Barta bounds for the 5gδ level of NaHe¹²⁺ at R = 3

An electron in ℝ³ has H = −½Δ − 11/r_A − 2/r_B in atomic units, with A and B fixed 3 apart. With ξ = (r_A+r_B)/3 and η = (r_B−r_A)/3, 5gδ is ρ²e^(2iφ)f(ξ)g(η), in cylindrical ρ and φ, where f has no node and g has 2 nodes. We enclose its energy E without any integral.

Bounds are rounded outwards (lower ones down, upper ones up). Gaps come from the printed bounds.

For E = −(2/9)p², 2r_Ar_B(H−E) acts on fg as the sum of
X = −(ξ²−1)∂² − 6ξ∂ + p²(ξ²−1) − 39ξ and Y = −(1−η²)∂² + 6η∂ + p²(1−η²) − 27η.
X's lowest eigenvalue α and Y's third β grow with p and cancel at 5gδ, so α + β ≥ 0 at some p proves E ≥ −(2/9)p². Barta's inequality, applied between the nodes, keeps them within the ranges of Xf/f and Yg/g for trial functions with the right numbers of nodes. These ratios have poles unless Xf and Yg vanish at the nodes.

From below, take p = 3.808, t = (ξ−1)/(ξ+1) in [0,1), and f = (ξ+1)^(2.1208) e^(−3.808ξ)h(t). Then Xf/f has the term (7.616×5.1208 − 39)ξ ≥ 0.0000128, and the rest is −22.5144 − 8.7394t − [t(1−t)²h″ + (3 − 12.9904t − 5.2416t²)h′]/h. Put h = exp(∫v dt) with v = 0.5778. That makes the rest
−24.2478 − 1.5674t + 3.6963t² − 0.3339t³,
whose turning and end values are −24.2478 at t = 0, −24.4173 at 0.22 and −22.4528 at 1. Adding the ξ term's 0.0000128, α ≥ −24.418.
Put g = (η−0.2675)(η−0.7515)exp(∫v dη) with v = ℓ + (η−0.2675)(η−0.7515)(−0.2032 + 0.0954η), where ℓ ≈ 2.8292 + 0.3786η has the least degree that makes Yg vanish at 0.2675 and 0.7515. Then Yg/g = 14.5009 − 27η − 14.5009η² − (1−η²)(8.3797 + 2.7720η − 1.0233η² + 0.1686η³ + 0.2056η⁴ − 0.0573η⁵ + 0.0091η⁶) + 6η(2.7883 + 0.6048η − 0.3004η² + 0.0954η³) − (−18.3193 − 13.0955η − 1.5468η² + 1.0072η³ − 0.3816η⁴), the last bracket coming from differentiating the factor (η−0.2675)(η−0.7515). That is
24.4404 + 0.0536η + 0.0778η² − 0.2063η³ − 0.2750η⁴ + 0.2260η⁵ + 0.1965η⁶ − 0.0573η⁷ + 0.0091η⁸,
whose turning and end values are 24.4330 at η = −1, 24.4275 at −0.91, 24.4387 at −0.57, 24.4338 at −0.23, 24.4574 at 0.37, 24.4297 at 0.82 and 24.4649 at 1. So β ≥ 24.427, α + β ≥ 0.009, and E ≥ −(2/9)(3.808)² ≥ −3.2225. Here and below, coefficients are shown rounded, but each step and value uses the exact ones.

From above, take p = 3.77, and f = (ξ+1)^(2.172) e^(−3.77ξ)h(t). Then Xf/f has the term (7.54×5.172 − 39)ξ ≤ −0.00312, and the rest is −22.8929 − 9.0616t − [t(1−t)²h″ + (3 − 12.736t − 5.344t²)h′]/h. Put h = exp(∫v dt) with v = 0.501. That makes the rest
−24.3959 − 2.9318t + 3.1793t² − 0.2510t³,
whose turning and end values are −24.3959 at t = 0, −25.0987 at 0.49 and −24.3994 at 1. Adding the ξ term's −0.00312, α ≤ −24.399.
Put g = (η−0.266)(η−0.751)exp(∫v dη) with v = ℓ + (η−0.266)(η−0.751)(−0.196 + 0.08η), where ℓ ≈ 2.8192 + 0.3814η has the least degree that makes Yg vanish at 0.266 and 0.751. Then Yg/g = 14.2129 − 27η − 14.2129η² − (1−η²)(8.3252 + 2.7629η − 0.9461η² + 0.1138η³ + 0.1724η⁴ − 0.0444η⁵ + 0.0064η⁶) + 6η(2.7800 + 0.5967η − 0.2774η² + 0.08η³) − (−18.2942 − 12.9991η − 1.6042η² + 0.9467η³ − 0.32η⁴)
= 24.1819 − 0.0837η + 0.2427η² + 0.0382η³ − 0.3185η⁴ + 0.1582η⁵ + 0.1660η⁶ − 0.0444η⁷ + 0.0064η⁸,
whose turning and end values are 24.2102 at η = −1, 24.2680 at −0.65, 24.1746 at 0.18 and 24.3469 at 1. So β ≤ 24.347, α + β ≤ −0.052, and E ≤ −(2/9)(3.77)² ≤ −3.158.

At p = 3.808, α's floor −24.418 becomes −31.26 without the coefficient 0.5778. At p = 3.808, β's floor 24.427 becomes 20.27 with the node 0.2675 at 0.2175, 10.04 with the node 0.2675 at 0.3175, −3.18 with the node 0.7515 at 0.7015, 12.32 with the node 0.7515 at 0.8015, 21.72 without the coefficient −0.2032 and 23.16 without the coefficient 0.0954. Without (ξ+1)^(2.1208), Xf/f would fall like −16.152ξ and give no bound.

Tuning p, the nodes and the polynomials in the two exponents, of the listed degrees in t and η, gives these bounds on E. It starts from a fit to the finite-difference results below. The slack is how far the floors lie under α and β at the true p.
degrees | lower | upper | gap/(−E) | slack under α, β | time
0, 2 | −3.88 | −2.98 | 28% | 7, 1 | 0.1 s
0, 3 | −3.77 | −3.01 | 24% | 7, 0.1 | 0.2 s
1, 4 | −3.222 | −3.174 | 1.5% | 0.03, 0.007 | 0.2 s
1, 5 | −3.221 | −3.174 | 1.5% | 0.03, 0.0006 | 0.1 s
2, 6 | −3.2185 | −3.2174 | 0.034% | 0.007, 0.0005 | 0.1 s
3, 8 | −3.217783 | −3.217708 | 0.0023% | 8×10⁻⁵, 2×10⁻⁵ | 0.2 s
4, 10 | −3.2177756 | −3.2177727 | 9.0×10⁻⁵% | 2×10⁻⁵, 2×10⁻⁶ | 0.3 s

Finite differences, uncertified, give E ≈ −3.21777 and α = −β ≈ −24.42, with g vanishing at η ≈ 0.267 and 0.751.